Boundary terms in a cluster bound for the Hubbard model of poly(o-phenylene ketone)

An infinite chain of C7H4O units is modelled by one π orbital on each of the sites A, B, C, D, E, F, G (carbon); L (carbonyl oxygen). Each cell's bonds, with the far end's cell offset in brackets, are of six types:
  α: G–L, with t = 2.6
  β: A–B, with t = 2.4
  γ: A–F, B–C, with t = 2.4
  δ: C–D, E–F, with t = 2.4
  ζ: D–E, with t = 2.4
  θ: B–G, G–A(1), with t = 2.2
Coordination numbers are 3 for A, B and G, 2 for C, D, E and F, and 1 for L.

  H = −Σ_bonds t T_ij + Σ_sites [(U/2) q_i² + ε q_i],

with T_ij = Σ_σ (c†_iσ c_jσ + h.c.) and q_i = n_i − 1. Here U = 8; ε = 0 on A, B, C, D, E, F and G; ε = −2.4 on L. Energies are in eV. There are n = 9/8 electrons per site, or 9 per cell (the neutral chain has 8 per cell, so it is doped), and e is the ground-state energy per site.

Take the clusters I = A0 D0 E0 F0 and II = A0 B0 G0 L0, with sites numbered 1 to 4 in that order. Sites are named by position, so B1 is site B of cell 1. Which equalities between the means of equivalent operators raise their lower bound on e most, starting from equal weights?

Bounds are rounded outwards (lower ones down, upper ones up). Gaps and percentages come from the printed numbers.

Averaging a ground state over the lattice's symmetries keeps its energy and gives equivalent terms equal means. The equivalent sites are A ~ B, C ~ F and D ~ E. So if a cluster operator h has the same total coefficient, for each type of term, as one cell of H − μ Σ q_i, then 8e − μ = ⟨h⟩, which is at least the lowest level λ of h over all sectors of particle number and Sᶻ. Each bound has its own best μ, and a cluster's means refer to a mixture of the lowest states of h with the right density. Cluster I has the bonds γ 14, δ 34, ζ 23. Cluster II has the bonds α 34, β 12, θ 23. Equal weights on all their symmetric copies give
  h on I = −4.8(T_14 + T_34) − 2.4 T_23 + (8/3) q_1² + 8 q_4² + 4(q_2² + q_3²) − μ[(2/3) q_1 + 2 q_4 + (q_2 + q_3)],
  h on II = −2.6 T_34 − 2.4 T_12 − 4.4 T_23 + (8/3)(q_1² + q_2²) + 4(q_3² + q_4²) − 2.4 q_4 − μ[(q_3 + q_4) + (2/3)(q_1 + q_2)],
and, adding the two λ, e ≥ −2.1663 at μ ≈ 1.77. The largest sector has 36 states. Some of the means that should agree are (uncertified)
  q_1² in I 0.286, q_1² in II 0.236, q_2² in II 0.403;
  q_2² in I 0.181, q_3² in I 0.281;
  q_1 in I −0.072, q_1 in II 0.166, q_2 in II 0.126.

Upper bounds come from trial states. Uncorrelated sites, filled at random so as to minimize just the on-site terms, have energy 0.2. A Hartree–Fock state (local spins up to 0.31, a net spin of 0.06 per site, densities that differ by up to 0.07 on equivalent sites) gives e ≤ −1.2362. Matrix-product states of bond dimension 16, 40 and 100 give e ≤ −1.5039, −1.5396 and −1.5465. A gap is the distance from a lower bound to −1.5465, relative to the energy 0.2 + 1.5465 = 1.7465 gained over the uncorrelated sites.

If operators O₁ and O₂ are equivalent in the lattice, a multiple of O₁ − O₂ may be added to h, and the best one forces ⟨O₁⟩ = ⟨O₂⟩. We write X_ij = Σ_σ (c†_iσ c_jσ + h.c.)(n_i,−σ − ½). For the five types of operator whose means disagree most, among simple ones on up to three orbitals, imposing just the most violated relation gives
  q_1 in II − q_1 in I, with mean 0.238: e ≥ −2.1391;
  q_2² in II − q_1² in II, with mean 0.167: e ≥ −2.1518;
  X_12 in II − X_21 in II, with mean 0.142: e ≥ −2.1603;
  q_3² in I − q_2² in I, with mean 0.100: e ≥ −2.1411;
  q_1 q_2² in II − q_2 q_1² in II, with mean 0.090: e ≥ −2.1597.
Each step below makes such trials and keeps the best, reoptimizing all coefficients. An arrow is a translation, and ~ another symmetry.
step | O₁ | O₂ | their sites | ⟨O₁⟩, ⟨O₂⟩ before | both after | lower bound | its rise as a share of the starting gap
1 | q_1 in II | q_1 in I | A0 → A0 | 0.166, −0.072 | 0.030 | −2.1391 | 4.4%
2 | q_2² in II | q_1² in II | B0 ~ A0 | 0.399, 0.164 | 0.353 | −2.1041 | 5.6%
3 | q_3² in I | q_2² in I | E0 ~ D0 | 0.313, 0.190 | 0.283 | −2.0872 | 2.7%
4 | q_2 in I | q_3 in I | D0 ~ E0 | 0.100, 0.027 | 0.050 | −2.0854 | 0.3%
5 | X_32 in I | X_23 in I | E0 D0 ~ D0 E0 | 0.073, 0.011 | 0.039 | −2.0831 | 0.4%
6 | q_2² in II | q_1² in I | B0 ~ A0 | 0.353, 0.328 | 0.343 | −2.0824 | 0.1%
7 | q_2 in II | q_1 in II | B0 ~ A0 | 0.071, 0.064 | 0.068 | −2.0824 | 0%

Step 5 brings in operators that h did not contain. Rounded to three decimals, the final certificate, at μ = 2.097, adds to h
  1.189(q_1 in II − q_1 in I) + 2.037(q_2² in II − q_1² in II) + 2.682(q_3² in I − q_2² in I) + 1.01(q_2 in I − q_3 in I) + 0.544(X_32 in I − X_23 in I) + 0.431(q_2² in II − q_1² in I) + 0.049(q_2 in II − q_1 in II).
With 0, 1, 2, … electrons the lowest levels are about 29.21, 11.93, −0.80, −6.46, −10.205, −10.204, −9.10, −2.73, 7.26 on I; 21.97, 10.01, −0.08, −6.18, −8.551, −8.551, −7.79, −2.54, 5.56 on II. The proved minima give e ≥ [−10.2047 − 8.5511 + 2.097]/8 ≥ −2.0824.

Optimizing the weights of H's terms imposes 6 relations and gives −2.0842. Whole families add to that:
family | more relations | lower bound | share of that gap closed
+ X_ij | 2 | −2.0824 | 0.3%
+ q_i q_j² | 2 | −2.0827 | 0.3%
+ the families on up to two orbitals together | 4 | −2.0823 | 0.4%
The single families' largest mismatches at the optimized weights are X_32 in I 0.070 against X_23 in I 0.015; q_3 q_2² in I 0.016 against q_2 q_3² in I −0.008.
The last row took 0.1 s from a warm start, and the seven chosen relations reach 99.9% of its gain over their starting point.

The gap 0.5358 of the best bound splits among the terms of H by the difference of their uncertified means:
term | coefficient per site | mean in the bound | in the best trial state | part of the gap
q_i² on A and B | 1 | 0.344 | 0.333 | −0.011
q_i² on C and F | 1 | 0.325 | 0.281 | −0.044
q_i² on D and E | 1 | 0.285 | 0.279 | −0.006
q_i² on G | 0.5 | 0.363 | 0.355 | −0.004
q_i² on L | 0.5 | 0.549 | 0.515 | −0.017
q_i on L | −0.3 | 0.523 | 0.483 | 0.012
T_ij on α bonds | −0.325 | 1.016 | 1.128 | −0.036
T_ij on β bonds | −0.3 | 1.139 | 0.884 | 0.077
T_ij on γ bonds | −0.6 | 1.503 | 1.029 | 0.284
T_ij on δ bonds | −0.6 | 0.994 | 1.194 | −0.120
T_ij on ζ bonds | −0.3 | 1.328 | 1.019 | 0.093
T_ij on θ bonds | −0.55 | 1.393 | 0.833 | 0.308

Result: −2.0823 ≤ e ≤ −1.5465 eV, a gap of 31%. The lower bound comes from adding the families on up to two orbitals together, by a separate certificate that is not shown. The best mean-field energy found, −1.2362, is too high by 0.3103 to 0.8461.